Inner projections for two anyons with statistics parameter 1/3 in a trap, with dipolar repulsion

Two anyons in a plane gain the phase exp(iπα), α = 1/3, on exchange, and their wavefunction vanishes at contact. They have H = ½(p₁² + p₂² + r₁² + r₂²) + V in oscillator units, with V = 50/r³ at distance r. E is the lowest level with relative angular momentum −2 + α and an unexcited centre of mass.

Bounds are rounded outwards (lower ones down, upper ones up). Gaps come from the printed numbers.

Write the state as f(r) times the free r^(5/3) exp(−r²/4). On f, H = 11/3 + K + V, and means ⟨…⟩ have the weight r^(13/3) exp(−r²/2). Here Krᵏ = k rᵏ − k(k + 10/3) rᵏ⁻², so Kr = −(13/3)/r + r and Kr² = −32/3 + 2r². Its levels are 0, 2, 4, 6, … ⟨Krᵏ⟩ = 0 and ⟨r⟩ = μ = √2 Γ(19/6)/Γ(8/3) ≈ 2.204228 give ⟨r⁻¹⟩ = (3/13)μ, ⟨r²⟩ = 16/3, ⟨r³⟩ = (19/3)μ, ⟨r⁴⟩ = 352/9, ⟨r⁵⟩ = (475/9)μ, ⟨r⁶⟩ = 9856/27 and ⟨r⁷⟩ = (14725/27)μ.

Schwarz's inequality gives V ≥ |g⟩⟨g|/⟨g²/V⟩ for any g. Choosing g = (K − ε)f makes this weaker repulsion solvable: it lifts as many of K's levels above ε as the quadratic form G = ⟨fg⟩ + ⟨g²/V⟩ has negative directions. Try f = 1, with Kf = 0 and 1/V = r³/50:
⟨r³f²⟩ = ⟨r³⟩ = (19/3)μ.
So G ≈ 0.27920ε² − ε, negative from 0 to 3.582. K's next level is 2, so this proves only E − 11/3 ≥ 2.

At ε = 2.77, two levels must be lifted:
f = 1 + 0.1136r − 0.1435r²
g ≈ −0.492267/r − 1.23933 − 0.201072r + 0.110495r² (used unrounded)
⟨fg⟩ ≈ −0.7696
⟨g²/V⟩ ≈ 0.3557;
f = 1 − 1.774r + 0.7239r²
g ≈ 7.68733/r − 10.4916 + 3.13998r − 0.557403r² (used unrounded)
⟨fg⟩ ≈ ⟨7.6873333/r − 24.128929 + 27.316939r − 13.722597r² + 3.2618644r³ − 0.40350403r⁴⟩ ≈ −3.43855
⟨g²/V⟩ ≈ ⟨1.1819019r − 3.2260971r² + 3.1669963r³ − 1.4891343r⁴ + 0.43111146r⁵ − 0.070009371r⁶ + 0.0062139621r⁷⟩ ≈ 3.43620.
G ≈ [[−0.4139, −0.000285], [−0.000285, −0.00235]] is negative definite, so E − 11/3 ≥ 2.77. Bazley's projection on 1, 2, 4, 8 and 16 of K's eigenfunctions gives 2.000, 2.711, 2.7972, 2.7994193 and 2.7994246.

Building f from the first n of 1, r, r², …, with Rayleigh–Ritz in the same, encloses E − 11/3. Gaps are relative to V's shift of this level, about 2.80.
n | lower | upper | gap | time
2 | 1.99 | 3.80 | 65% | 8 ms
3 | 2.770 | 2.861 | 3.3% | 9 ms
4 | 2.79894 | 2.79979 | 0.030% | 10 ms
6 | 2.799420 | 2.799458 | 0.0014% | 20 ms
8 | 2.7994243 | 2.7994281 | 0.00014% | 30 ms
12 | 2.799426456 | 2.799426496 | 1.4×10⁻⁶% | 60 ms
So 6.466093122 ≤ E ≤ 6.466093163.